An SU(N) antiferromagnet on a graph of six sites and eight bonds

Each site has one of N colours A, B, …, and Pᵢⱼ swaps two sites. Enclose the lowest eigenvalue E₀ of
  (a) H = P₁₂ + P₂₃ + P₂₄ + P₂₅ + P₂₆ + P₃₆ + P₄₆ + P₅₆, with N = 4
  (b) H = 3P₁₂ + 3P₂₃ + 3P₂₄ + 3P₂₅ + 3P₂₆ + P₃₆ + P₄₆ + P₅₆, with N = 3
  (c) H = P₁₂ + 2P₂₃ + 2P₂₄ + 2P₂₅ + P₂₆ + 3P₃₆ + 3P₄₆ + 3P₅₆, with N = 3
  (d) H = P₁₂ + P₂₃ + P₂₄ + P₂₅ + 4P₂₆ + P₃₆ + P₄₆ + P₅₆, with N = 3

Bounds are rounded outwards (lower ones down, upper ones up). Percentages come from the rounded numbers as printed.

(a) Each swap is ±1, so E₀ ≥ −8. A group of sites is classified by Young diagrams of at most N rows, written by their row lengths. The sum of the swaps of a new site with the group equals the content of the new box, its column minus its row (Jucys and Murphy). Too few colours forbid the lowest contents. The swaps of two new sites with a group add up to their two contents minus their own swap, which must be 1 if their boxes share a row and −1 if they share a column. Split H into the left sides of
  (1/2)(P₂₃ + P₂₄ + P₂₅ + P₃₆ + P₄₆ + P₅₆) ≥ −2: adding 2 and 6 to {3, 4, 5} gives at least 1 − 3 − 1 from (1, 1, 1), −2 − 3 + 1 from (2, 1), −1 + 0 − 1 from (3)
  (1/2)(P₁₂ + P₂₃ + P₂₄ + P₂₅ + P₂₆) ≥ −3/2: site 2's box has content at least 1 − N = −3
  (1/2)(P₂₆ + P₃₆ + P₄₆ + P₅₆) ≥ −3/2: site 6's box has content at least −3
  (1/2)P₁₂ ≥ −1/2
The shared terms add up: 1/2 + 1/2 = 1 for P₁₂, P₂₃, P₂₄, P₂₅, P₃₆, P₄₆, P₅₆, P₂₆. So E₀ ≥ −11/2 = −5.5.

For an upper bound, take the antisymmetric states of colours A on site 1; ABCD on sites 2, 3, 5 and 6; B on site 4. A swap is −1 within a group, and between groups its mean is the chance that the two colours agree. So ⟨H⟩ = 1/4 − 1 + 1/4 − 1 − 1 − 1 + 1/4 − 1 = −17/4 = −4.25.

Hence −5.5 ≤ E₀ ≤ −4.25, a gap of 20% of the trial energy's depth below the spectrum's mean (at 2). Numerically (uncertified) E₀ ≈ −5.0000, so the upper bound has 60% of the slack.

(b) Each swap is ±1, so E₀ ≥ −18. Split H into the left sides of
  (1/2)(P₂₃ + P₂₄ + P₂₅ + P₃₆ + P₄₆ + P₅₆) ≥ −3/2: adding 2 and 6 to {3, 4, 5} gives at least 1 + 2 − 1 from (1, 1, 1), 0 − 2 − 1 from (2, 1), −1 + 0 − 1 from (3)
  (5/2)(P₁₂ + P₂₃ + P₂₄ + P₂₅ + P₂₆) ≥ −5: site 2's box has content at least −2
  (1/2)(P₂₆ + P₃₆ + P₄₆ + P₅₆) ≥ −1: site 6's box has content at least −2
  (1/2)P₁₂ ≥ −1/2
Here 1/2 + 5/2 = 3 for P₁₂, P₂₃, P₂₄, P₂₅; 1/2 + 1/2 = 1 for P₃₆, P₄₆, P₅₆; 5/2 + 1/2 = 3 for P₂₆. So E₀ ≥ −8.

For an upper bound, take the antisymmetric states of colours ABC on sites 1, 2 and 5; ABC on sites 3, 4 and 6. So ⟨H⟩ = 3·(−1) + 3·(1/3) + 3·(1/3) + 3·(−1) + 3·(1/3) − 1 − 1 + 1/3 = −14/3 ≤ −4.6666.

Hence −8 ≤ E₀ ≤ −4.6666, a gap of 31% of the trial energy's depth below the spectrum's mean (at 6). Numerically E₀ ≈ −7.0000, so the upper bound has 70% of the slack.

(c) Each swap is ±1, so E₀ ≥ −17. Split H into the left sides of
  2(P₂₃ + P₂₄ + P₂₅ + P₃₆ + P₄₆ + P₅₆) ≥ −6: adding 2 and 6 to {3, 4, 5} gives at least 1 + 2 − 1 from (1, 1, 1), 0 − 2 − 1 from (2, 1), −1 + 0 − 1 from (3)
  P₂₆ + P₃₆ + P₄₆ + P₅₆ ≥ −2: site 6's box has content at least −2
  P₁₂ ≥ −1
Here 2 + 1 = 3 for P₃₆, P₄₆, P₅₆. So E₀ ≥ −9.

For an upper bound, take the antisymmetric states of colours ABC on sites 1, 2 and 3; ABC on sites 4, 5 and 6. So ⟨H⟩ = −1 + 2·(−1) + 2·(1/3) + 2·(1/3) + 1/3 + 3·(1/3) + 3·(−1) + 3·(−1) = −19/3 ≤ −6.3333.

Hence −9 ≤ E₀ ≤ −6.3333, a gap of 22% of the trial energy's depth below the spectrum's mean (at 17/3). Numerically E₀ ≈ −7.6458, so the lower bound has 51% of the slack.

(d) Each swap is ±1, so E₀ ≥ −11. Split H into the left sides of
  P₁₂ + P₂₃ + P₂₄ + P₂₅ + P₂₆ ≥ −2: site 2's box has content at least −2
  P₂₆ + P₃₆ + P₄₆ + P₅₆ ≥ −2: site 6's box has content at least −2
  2P₂₆ ≥ −2
Here 2 + 1 + 1 = 4 for P₂₆. So E₀ ≥ −6.

For an upper bound, take the antisymmetric states of colours A on site 1; ABC on sites 2, 5 and 6; A on site 3; B on site 4. So ⟨H⟩ = 1/3 + 1/3 + 1/3 − 1 + 4·(−1) + 1/3 + 1/3 − 1 = −13/3 ≤ −4.3333.

Hence −6 ≤ E₀ ≤ −4.3333, a gap of 21% of the trial energy's depth below the spectrum's mean (at 11/3). Numerically E₀ ≈ −5.9348, so the upper bound has 96% of the slack.